Temple and Lehmann bounds for a regularized Yukawa well in the s wave

In the continuum in three dimensions, H = −∇² + V(r) (ħ = 1, mass ½), with V(r) = −20(e^(−r) − e^(−3r))/r. Bound the lowest level E with ℓ = 0, using N-term polynomials in r times r e^(−2.5r) or in r² times r e^(−2r²) as reduced radial functions. Errors are relative to the binding energy.

Bounds are rounded outwards (lower ones down, upper ones up), and Temple's parameter ρ is rounded down. Errors and the gap come from the printed numbers.

Temple's bound, E ≥ ⟨H⟩ − σ²/(ρ − ⟨H⟩) with σ² = ⟨H²⟩ − ⟨H⟩², follows from (H − E)(H − ρ) ≥ 0. It needs a ρ above ⟨H⟩ and no higher than the rest of this sector's spectrum. Interval arithmetic shows V ≥ −7.7/r. That Coulomb potential, a constant plus −b/r with b = 7.7, adds −b²/(2n + 2)² to that constant for n nodes. It therefore has its second level at −(7.7/4)² ≈ −3.706, so take ρ = −3.8. For reference, node counting gives −9.332336 < E < −9.332335. The tables give the N-term Ritz upper bound, that state's variance and Temple bound, and Lehmann's lower bound. Brackets give errors from the middle of the node count's interval.

For u = r e^(−2.5r), Hu/u = 5/r − 6.25 − 20e^(−r)/r + 20e^(−3r)/r. ⟨1/r⟩ = 5/2 = 2.5, ⟨e^(−r)/r⟩ = 125/72 ≈ 1.736111 and ⟨e^(−3r)/r⟩ = 125/128 = 0.9765625, so ⟨H⟩ ≈ −8.94097. The square is 25/r² − 62.5/r + 39.0625 − 200e^(−r)/r² + 250e^(−r)/r + 400e^(−2r)/r² + 200e^(−3r)/r² − 250e^(−3r)/r − 800e^(−4r)/r² + 400e^(−6r)/r², so ⟨H²⟩ ≈ 312.500 − 156.250 + 39.063 − 2083.333 + 434.028 + 3571.429 + 1562.500 − 244.141 − 5555.556 + 2272.727 ≈ 152.967 and σ² ≈ 73.026. Temple subtracts 73.026/5.1410 ≈ 14.20.
With u normalized and ru added, the matrices of 1, H and H² are S ≈ [[1, 0.6], [0.6, 0.48]], H ≈ [[−8.94097, −5.44126], [−5.44126, −2.95598]] and G ≈ [[152.967, 20.4121], [20.4121, 41.3026]]. From the unrounded entries, Ritz's equation is λ² + 5.98446λ − 26.4831 ≈ 0. Lehmann's bound, the best Temple bound in the span, is the root below ρ of det(G − ρH − λ(H − ρS)), here λ² − 69.7057λ − 857.186 ≈ 0.
N | Ritz | its σ² | its Temple bound | Lehmann
1 | −8.94 (4.2%) | 73.0 | −23.2 (149%) | −23.2 (149%)
2 | −8.94 (4.2%) | 65.4 | −21.7 (133%) | −10.67 (14%)
3 | −9.21 (1.3%) | 15.5 | −12.08 (29%) | −9.75 (4.5%)
4 | −9.316 (0.18%) | 1.14 | −9.53 (2.1%) | −9.379 (0.50%)
6 | −9.33176 (0.0062%) | 0.520 | −9.426 (1.0%) | −9.352 (0.21%)
8 | −9.33210 (0.0025%) | 0.157 | −9.361 (0.31%) | −9.3358 (0.037%)
At N = 8 (0.1 s), the Ritz state's innermost 1% of probability carries 89% of σ², and its outermost 1% carries 1%. The node count's ρ = −0.87 would take Lehmann's bound to −9.3341 (0.019%).

For u = r e^(−2r²), Hu/u = 12 − 16r² − 20e^(−r)/r + 20e^(−3r)/r. ⟨r²⟩ = 3/8 = 0.375, ⟨e^(−r)/r⟩ ≈ 1.486412 and ⟨e^(−3r)/r⟩ ≈ 0.7359454, so ⟨H⟩ ≈ −9.00933. The square is 144 − 384r² + 256r⁴ − 480e^(−r)/r + 640r e^(−r) + 400e^(−2r)/r² + 480e^(−3r)/r − 640r e^(−3r) − 800e^(−4r)/r² + 400e^(−6r)/r², so ⟨H²⟩ ≈ 144.0000 − 144.0000 + 60.0000 − 713.4777 + 191.0623 + 1970.2091 + 353.2538 − 62.3213 − 2736.5349 + 1029.0733 ≈ 91.265 and σ² ≈ 10.097. Temple subtracts 10.097/5.2093 ≈ 1.938.
Adding r²u gives S ≈ [[1, 0.375], [0.375, 0.234375]], H ≈ [[−9.00933, −3.27316], [−3.27316, −0.901306]] and G ≈ [[91.2646, 34.1731], [34.1731, 16.213]]. From the unrounded entries, Ritz's equation is λ² + 5.95200λ − 27.6628 ≈ 0. Lehmann's is λ² + 3.90269λ − 76.4516 ≈ 0.
N | Ritz | its σ² | its Temple bound | Lehmann
1 | −9.00 (3.6%) | 10.1 | −10.95 (17%) | −10.95 (17%)
2 | −9.019 (3.4%) | 9.89 | −10.92 (17%) | −10.92 (17%)
3 | −9.280 (0.56%) | 3.48 | −9.92 (6.3%) | −9.87 (5.8%)
4 | −9.290 (0.45%) | 2.88 | −9.82 (5.2%) | −9.78 (4.8%)
6 | −9.321 (0.12%) | 1.18 | −9.54 (2.2%) | −9.52 (2.0%)
8 | −9.3285 (0.041%) | 0.592 | −9.44 (1.2%) | −9.430 (1.0%)
At N = 8 (1.7 s), the Ritz state's innermost 1% of probability carries 36% of σ², and its outermost 1% carries 6%.

With ρ = −3.8, the tables give at best −9.3358 ≤ E ≤ −9.33210, a gap of 0.040%.